Handy–Bessis bounds for the well x⁸ − 0.1x² + 6x

A particle on the whole line has H = p² + V, with V = x⁸ − 0.1x² + 6x and ħ = 2m = 1. Bound the lowest level, E₀.

Bounds, including derived ones, are rounded outwards (lower ones down, upper ones up). Widths come from the printed numbers.

The lowest state has no node, so μₜ = ∫xᵗψ dx are the moments of a positive measure. For a test function h, (H − E)h = R with
  R = −h″ + (x⁸ − 0.1x² + 6x − E)h.
At E = E₀, ∫Rψ dx = 0. Taking h = xᵗ gives
  μₜ₊₈ − 0.1μₜ₊₂ + 6μₜ₊₁ − Eμₜ − t(t − 1)μₜ₋₂ = 0
With μ₀ = 1, in terms of E, μ₁, μ₂, μ₃, μ₄ and μ₅,
  μ₈ = E − 6μ₁ + 0.1μ₂
  μ₉ = Eμ₁ − 6μ₂ + 0.1μ₃
  μ₁₀ = 2 + Eμ₂ − 6μ₃ + 0.1μ₄
  μ₁₁ = 6μ₁ + Eμ₃ − 6μ₄ + 0.1μ₅

Their Hankel matrix must be positive. For instance,
  μ₆μ₈ − μ₇² = Eμ₆ − 6μ₁μ₆ + 0.1μ₂μ₆ − μ₇² ≥ 0
  μ₈μ₁₀ − μ₉² = 2E − 12μ₁ + 0.2μ₂ + E²μ₂ − 6Eμ₃ + 0.1Eμ₄ − E²μ₁² + 6Eμ₁μ₂ + 36μ₁μ₃ − 0.2Eμ₁μ₃ − 0.6μ₁μ₄ − 36μ₂² + 0.1Eμ₂² + 0.6μ₂μ₃ + 0.01μ₂μ₄ − 0.01μ₃² ≥ 0
Where that fails, some h has R > 0, which the integral above forbids at E₀. At E = −3.4,
  h = x⁴ + 3x³ + x² − x + 2.2
  h″ = 12x² + 18x + 2
  R = x¹² + 3x¹¹ + x¹⁰ − x⁹ + 2.2x⁸ − 0.1x⁶ + 5.7x⁵ + 21.3x⁴ + 16.3x³ − 14.82x² − 8.2x + 5.48
R is positive, with minimum 0.25 at x ≈ −0.986. As h > 0 too, the local energy E + R/h exceeds E, and E₀ > −3.4 (Barta).
At E = −0.5,
  h = x⁸ + x⁷ − 6x⁶ + 15x⁴ − 12.7x³ − 6x² + 23.5x − 13.2
  h″ = 56x⁶ + 42x⁵ − 180x⁴ + 180x² − 76.2x − 12
  R = x¹⁶ + x¹⁵ − 6x¹⁴ + 15x¹² − 12.7x¹¹ − 6.1x¹⁰ + 29.4x⁹ − 6.1x⁸ − 35.5x⁷ − 60.5x⁶ + 49.27x⁵ + 111.9x⁴ − 44.7x³ − 40.68x² + 8.75x + 5.4
R is positive, with minimum 0.41 at x ≈ −0.403. Here h changes sign at x ≈ −1.62 and 0.783. Kept only where h < 0, so that hR < 0, the test function is a trial state of energy below E, so E₀ < −0.5.
The table has the best bounds found as more moments are used, each with an exactly checked h. Diagonalization guides the search for E. The interval's width is relative to the first excitation energy, E₁ − E₀ ≈ 5.73.

moments up to | matrix size | E₀ | width | seconds
x⁸ | 5 | ≥ −5.2 | — | 0.02
x¹⁰ | 6 | ≥ −5.2 | — | 0.03
x¹² | 7 | ≥ −3.2 | — | 0.03
x¹⁴ | 8 | [−1.7, 1.7] | 0.59 | 0.04
x¹⁶ | 9 | [−1.7, −0.63] | 0.19 | 0.05
x²⁰ | 11 | [−1.11, −0.90] | 0.037 | 0.08
x²⁴ | 13 | [−1.075, −1.036] | 0.0068 | 0.1
x²⁸ | 15 | [−1.0485, −1.0420] | 0.0011 | 0.2
x³² | 17 | [−1.0476, −1.04649] | 1.9×10⁻⁴ | 0.2
x⁴⁰ | 21 | [−1.046840, −1.046812] | 4.9×10⁻⁶ | 0.4

Any positive factor may multiply both the measure and the test function, which changes the recursion. With moments up to x²⁰, and factors scaled to the diagonalized state's size:

factor | E₀ | width
exp(−0.2x²) | [−1.14, −0.94] | 0.035
exp(−0.5x²) | [−1.16, −0.997] | 0.028
exp(−x²) | [−1.14, −0.99] | 0.026
exp(−0.1x⁴) | [−1.095, −1.016] | 0.014
exp(−0.2x⁴) | [−1.074, −1.041] | 0.0058
exp(−0.6x⁴) | [−1.0504, −1.0421] | 0.0014

With the factor exp(−0.6x⁴),
  R = −h″ + 4.8x³h′ + (x⁸ − 5.76x⁶ + 7.1x² + 6x − E)h
  μₜ₊₈ − 5.76μₜ₊₆ + 0.1(48t + 71)μₜ₊₂ + 6μₜ₊₁ − Eμₜ − t(t − 1)μₜ₋₂ = 0
At E = −1.14,
  h = x⁸ + x⁷ − x⁶ − 6x⁵ + 1.8x⁴ + 6.6x³ + 3.87x² − 13.2x + 8.93
  h′ = 8x⁷ + 7x⁶ − 6x⁵ − 30x⁴ + 7.2x³ + 19.8x² + 7.74x − 13.2
  h″ = 56x⁶ + 42x⁵ − 30x⁴ − 120x³ + 21.6x² + 39.6x + 7.74
  R = x¹⁶ + x¹⁵ − 6.76x¹⁴ − 11.76x¹³ + 7.56x¹² + 41.16x¹¹ + 39.002x¹⁰ − 4.516x⁹ − 42.1212x⁸ − 115.428x⁷ − 97.2368x⁶ + 103.86x⁵ + 136.281x⁴ − 6.336x³ − 32.9852x² − 1.068x + 2.4402
R is positive, with minimum 0.032 at x ≈ −0.481. Also h > 0, so E₀ > −1.14.
At E = −0.3,
  h = x⁶ + 3x⁵ + 0.4x⁴ − 2x³ − 0.6x² + 5x − 1.6
  h′ = 6x⁵ + 15x⁴ + 1.6x³ − 6x² − 1.2x + 5
  h″ = 30x⁴ + 60x³ + 4.8x² − 12x − 1.2
  R = x¹⁴ + 3x¹³ − 5.36x¹² − 19.28x¹¹ − 2.904x¹⁰ + 16.52x⁹ + 37.756x⁸ + 70.5x⁷ + 38.036x⁶ − 39.7x⁵ − 51.9x⁴ − 4.7x³ + 13.66x² + 3.9x + 0.72
R is positive, with minimum 0.42 at x ≈ −0.917. Here h changes sign at x ≈ −2.71 and 0.347, so E₀ < −0.3.

moments up to | E₀ with this factor | width | seconds
x⁸ | ≥ −98.4 | — | 0.03
x¹⁰ | [−43.7, 6.2] | 8.7 | 0.03
x¹² | [−7.1, 0.5] | 1.3 | 0.04
x¹⁴ | [−1.52, −0.5] | 0.18 | 0.05
x¹⁶ | [−1.12, −0.92] | 0.035 | 0.05
x²⁰ | [−1.0504, −1.0421] | 0.0014 | 0.07
x²⁴ | [−1.0475, −1.04649] | 1.8×10⁻⁴ | 0.1
x²⁸ | [−1.046870, −1.046802] | 1.2×10⁻⁵ | 0.1
x³² | [−1.0468295, −1.0468262] | 5.8×10⁻⁷ | 0.2
x⁴⁰ | [−1.04682740, −1.04682737] | 5.2×10⁻⁹ | 0.4

E₀ is concave in the coefficient of x² in V, with slope ⟨x²⟩. The same method gives E₀ ≥ −1.0633358 at −0.13 and E₀ ≥ −1.0303709 at −0.07. The chords to E₀ ≤ −1.04682737 at −0.1 put ⟨x²⟩ in [0.5485, 0.5503], and diagonalization gives 0.5494.

Perturbation theory about the oscillator 4x², whose lowest state is exp(−x²), multiplies that state by 1 + h₁ + h₂ + …, with
  h₁ = (−11520x + 2361x² − 1050x⁴ − 560x⁶ − 240x⁸)/7680
Its partial sums, of the terms as rounded, compare with the best bounds on E₀ as follows.

order | energy term | sum | (sum − nearer bound)/(E₁ − E₀)
0 and 1 | 1773/1280 ≈ 1.39 | 1.39 | 0.43
2 | ≈ −3.73 | −2.34 | −0.23
3 | ≈ 40.91 | 38.57 | 6.9
4 | ≈ −2674.69 | −2636.12 | −460

Let E* be the lowest level for V = x⁸ − 0.05x² + 6x. With test functions exp(−0.6x⁴) h,
  R = −h″ + 4.8x³h′ + (x⁸ − 5.76x⁶ + 7.15x² + 6x − E)h
  μₜ₊₈ − 5.76μₜ₊₆ + 0.05(96t + 143)μₜ₊₂ + 6μₜ₊₁ − Eμₜ − t(t − 1)μₜ₋₂ = 0
  μ₈ = E − 6μ₁ − 7.15μ₂ + 5.76μ₆
  μ₉ = Eμ₁ − 6μ₂ − 11.95μ₃ + 5.76μ₇
  μ₁₀ = (5000 + 14400E − 86400μ₁ − 102960μ₂ + 2500Eμ₂ − 15000μ₃ − 41875μ₄ + 82944μ₆)/2500
At E = −1.7,
  h = x⁶ + x³ + 1.4x² − 2x + 1.8
  h′ = 6x⁵ + 3x² + 2.8x − 2
  h″ = 30x⁴ + 6x + 2.8
  R = x¹⁴ − 5.76x¹² + x¹¹ + 1.4x¹⁰ − 7.76x⁹ + 29.686x⁸ + 17.52x⁷ − 8.668x⁶ + 21.55x⁵ − 0.55x⁴ − 13.8x³ + 3.25x² + 1.4x + 0.26
R is positive, with minimum 0.14 at x ≈ −0.925. Also h > 0, so E* > −1.7.
At E = 1,
  h = x⁴ − 3x² + 6x − 3.4
  h′ = 4x³ − 6x + 6
  h″ = 12x² − 6
  R = x¹² − 8.76x¹⁰ + 6x⁹ + 13.88x⁸ − 34.56x⁷ + 45.934x⁶ + 6x⁵ − 51.25x⁴ + 53.7x³ + 2.69x² − 26.4x + 9.4
R is positive, with minimum 0.50 at x ≈ −0.868. Here h changes sign at x ≈ −2.45 and 0.834, so E* < 1.
Moments up to x⁴⁰ put E* in [−1.01942846, −1.01942843], and E* − E₀ in [0.02739891, 0.02739897].